Tsirelson's bound for a Bell operator with 6 + 4 observables

Hermitian operators Aᵢ on one system and Bⱼ on another all square to 1. Let E₀ be the least mean of H over all such operators and all states. Does the bound for numbers ±1 still hold?
  (a) H = A₁(B₁ + B₂ + B₃) + A₂(B₁ − 2B₂ + B₃ − B₄) + A₃(2B₁ − 2B₂ + 2B₃ − 2B₄) + A₄(2B₁ − 2B₄) + A₅(B₂ + B₃) + A₆(2B₂ − B₄)
  (b) H = A₁(B₁ + B₂ + B₃) + A₂(B₁ + B₂ + B₃ − B₄) + A₃(B₁ + B₂ + B₃ − B₄) + A₄(B₁ − B₄) + A₅(B₂ − B₃) + A₆(B₂ + B₄)
  (c) H = A₁(B₁ + B₂ + B₃) + A₂(B₁ + B₂ − B₃ − B₄) + A₃(B₁ − B₂ + B₃ + B₄) + A₄(B₁ − B₄) + A₅(B₂ + B₃) + A₆(B₂ − B₄)

Bounds are rounded outwards (lower ones down, upper ones up). Percentages come from the rounded numbers as printed.

(a) Write H = Σ AᵢCᵢ. With numbers ±1, the best A's give −Σ|Cᵢ|, and B₁ = 1 loses nothing. The signs of the B's give Σ|Cᵢ| = 7 for ++++, 17 for +++−, 9 for ++−+, 9 for ++−−, 11 for +−++, 19 for +−+−, 7 for +−−+, 15 for +−−−. So classically H ≥ −19.

For operators, with braces for anticommutators,
  C₁² = 3 + {B₁, B₂} + {B₁, B₃} + {B₂, B₃}
  C₂² = 7 − 2{B₁, B₂} + {B₁, B₃} − {B₁, B₄} − 2{B₂, B₃} + 2{B₂, B₄} − {B₃, B₄}
  C₃² = 16 − 4{B₁, B₂} + 4{B₁, B₃} − 4{B₁, B₄} − 4{B₂, B₃} + 4{B₂, B₄} − 4{B₃, B₄}
  C₄² = 8 − 4{B₁, B₄}
  C₅² = 2 + {B₂, B₃}
  C₆² = 5 − 2{B₂, B₄}
Weights are chosen roughly in proportion to 1/√⟨Cᵢ²⟩ at a numerical minimum of ⟨H⟩. The anticommutators cancel or fit into squares: W = 4C₁² + 2C₂² + C₃² + 2C₄² + 6C₅² + 4C₆² = 90 − 4{B₁, B₂} + 10{B₁, B₃} − 14{B₁, B₄} + 2{B₂, B₃} − 6{B₃, B₄} = 154 − [2(2B₁ + B₂ − B₃)² + 3(−B₁ + 2B₃ + B₄)² + 17(B₁ + B₄)²] ≤ 154. As ⟨AᵢCᵢ⟩² ≤ ⟨Cᵢ²⟩, Cauchy–Schwarz gives ⟨H⟩² ≤ (1/4 + 1/2 + 1 + 1/2 + 1/6 + 1/4)·154 = 1232/3, and E₀ ≥ −20.2650.

In a singlet, spin components along unit vectors a and b have the mean product −a·b, so an Aᵢ along Cᵢ gives minus its length. With Pauli matrices Z and X, take B₁ = Z, B₂ = −(1/2)Z − (√3/2)X, B₃ = Z, B₄ = −Z. Then
  C₁ = (3/2)Z − (√3/2)X, of length √3
  C₂ = 4Z + √3 X, of length √19
  C₃ = 7Z + √3 X, of length 2√13
  C₄ = 4Z, of length 4
  C₅ = (1/2)Z − (√3/2)X, of length 1
  C₆ = −√3 X, of length √3
and ⟨H⟩ = −5 − 2√3 − 2√13 − √19 ≤ −20.0341, which breaks the classical bound.

Hence −20.2650 ≤ E₀ ≤ −20.0341, a gap of 22% of the trial state's violation of the classical bound (20.0341 − 19 = 1.0341).

(b) The signs of the B's give Σ|Cᵢ| = 9 for ++++, 13 for +++−, 5 for ++−+, 9 for ++−−, 3 for +−++, 11 for +−+−, 5 for +−−+, 5 for +−−−. So classically H ≥ −13.

For operators,
  C₁² = 3 + {B₁, B₂} + {B₁, B₃} + {B₂, B₃}
  C₂² = 4 + {B₁, B₂} + {B₁, B₃} − {B₁, B₄} + {B₂, B₃} − {B₂, B₄} − {B₃, B₄}
  C₃² = 4 + {B₁, B₂} + {B₁, B₃} − {B₁, B₄} + {B₂, B₃} − {B₂, B₄} − {B₃, B₄}
  C₄² = 2 − {B₁, B₄}
  C₅² = 2 − {B₂, B₃}
  C₆² = 2 + {B₂, B₄}
Then W = C₁² + C₂² + C₃² + 2C₄² + 4C₅² + 3C₆² = 29 + 3{B₁, B₂} + 3{B₁, B₃} − 4{B₁, B₄} − {B₂, B₃} + {B₂, B₄} − 2{B₃, B₄} = 49 − [(−3B₁ + B₂ + B₃ − B₄)² + (B₁ + B₄)² + 3(B₃ + B₄)²] ≤ 49. So ⟨H⟩² ≤ (1 + 1 + 1 + 1/2 + 1/4 + 1/3)·49 = 2401/12, and E₀ ≥ −49√3/6 ≥ −14.1451.

Take B₁ = Z, B₂ = (4/5)Z + (3/5)X, B₃ = (12/13)Z − (5/13)X, B₄ = −(12/13)Z + (5/13)X. Then
  C₁ = (177/65)Z + (14/65)X, of length √1261/13
  C₂ = (237/65)Z − (11/65)X, of length √56290/65
  C₃ = (237/65)Z − (11/65)X, of length √56290/65
  C₄ = (25/13)Z − (5/13)X, of length 5√26/13
  C₅ = −(8/65)Z + (64/65)X, of length 8√65/65
  C₆ = −(8/65)Z + (64/65)X, of length 8√65/65
and ⟨H⟩ ≤ −13.9774, which breaks the classical bound.

Hence −14.1451 ≤ E₀ ≤ −13.9774, a gap of 17% of the trial state's violation of the classical bound (13.9774 − 13 = 0.9774).

(c) The signs of the B's give Σ|Cᵢ| = 7 for ++++, 11 for +++−, 3 for ++−+, 11 for ++−−, 9 for +−++, 5 for +−+−, 7 for +−−+, 7 for +−−−. So classically H ≥ −11.

For operators,
  C₁² = 3 + {B₁, B₂} + {B₁, B₃} + {B₂, B₃}
  C₂² = 4 + {B₁, B₂} − {B₁, B₃} − {B₁, B₄} − {B₂, B₃} − {B₂, B₄} + {B₃, B₄}
  C₃² = 4 − {B₁, B₂} + {B₁, B₃} + {B₁, B₄} − {B₂, B₃} − {B₂, B₄} + {B₃, B₄}
  C₄² = 2 − {B₁, B₄}
  C₅² = 2 + {B₂, B₃}
  C₆² = 2 − {B₂, B₄}
Then W = 4C₁² + 3C₂² + 4C₃² + 5C₄² + 6C₅² + 4C₆² = 70 + 3{B₁, B₂} + 5{B₁, B₃} − 4{B₁, B₄} + 3{B₂, B₃} − 11{B₂, B₄} + 7{B₃, B₄} = 112 − [(1/5)(−5B₁ − 3B₂ + 5B₃ − 7B₄)² + (1/4)(4B₁ − 6B₂ − 3B₄)² + (1/220)(22B₂ + 23B₄)² + (6/11)B₄²] ≤ 112. So ⟨H⟩² ≤ (1/4 + 1/3 + 1/4 + 1/5 + 1/6 + 1/4)·112 = 812/5, and E₀ ≥ −12.7437.

Take B₁ = Z, B₂ = (4/5)Z + (3/5)X, B₃ = (3/5)Z − (4/5)X, B₄ = −(3/5)Z − (4/5)X. Then
  C₁ = (12/5)Z − (1/5)X, of length √145/5
  C₂ = (9/5)Z + (11/5)X, of length √202/5
  C₃ = (1/5)Z − (11/5)X, of length √122/5
  C₄ = (8/5)Z + (4/5)X, of length 4√5/5
  C₅ = (7/5)Z − (1/5)X, of length √2
  C₆ = (7/5)Z + (7/5)X, of length 7√2/5
and ⟨H⟩ ≤ −12.6428, which breaks the classical bound.

Hence −12.7437 ≤ E₀ ≤ −12.6428, a gap of 6.1% of the trial state's violation of the classical bound (12.6428 − 11 = 1.6428).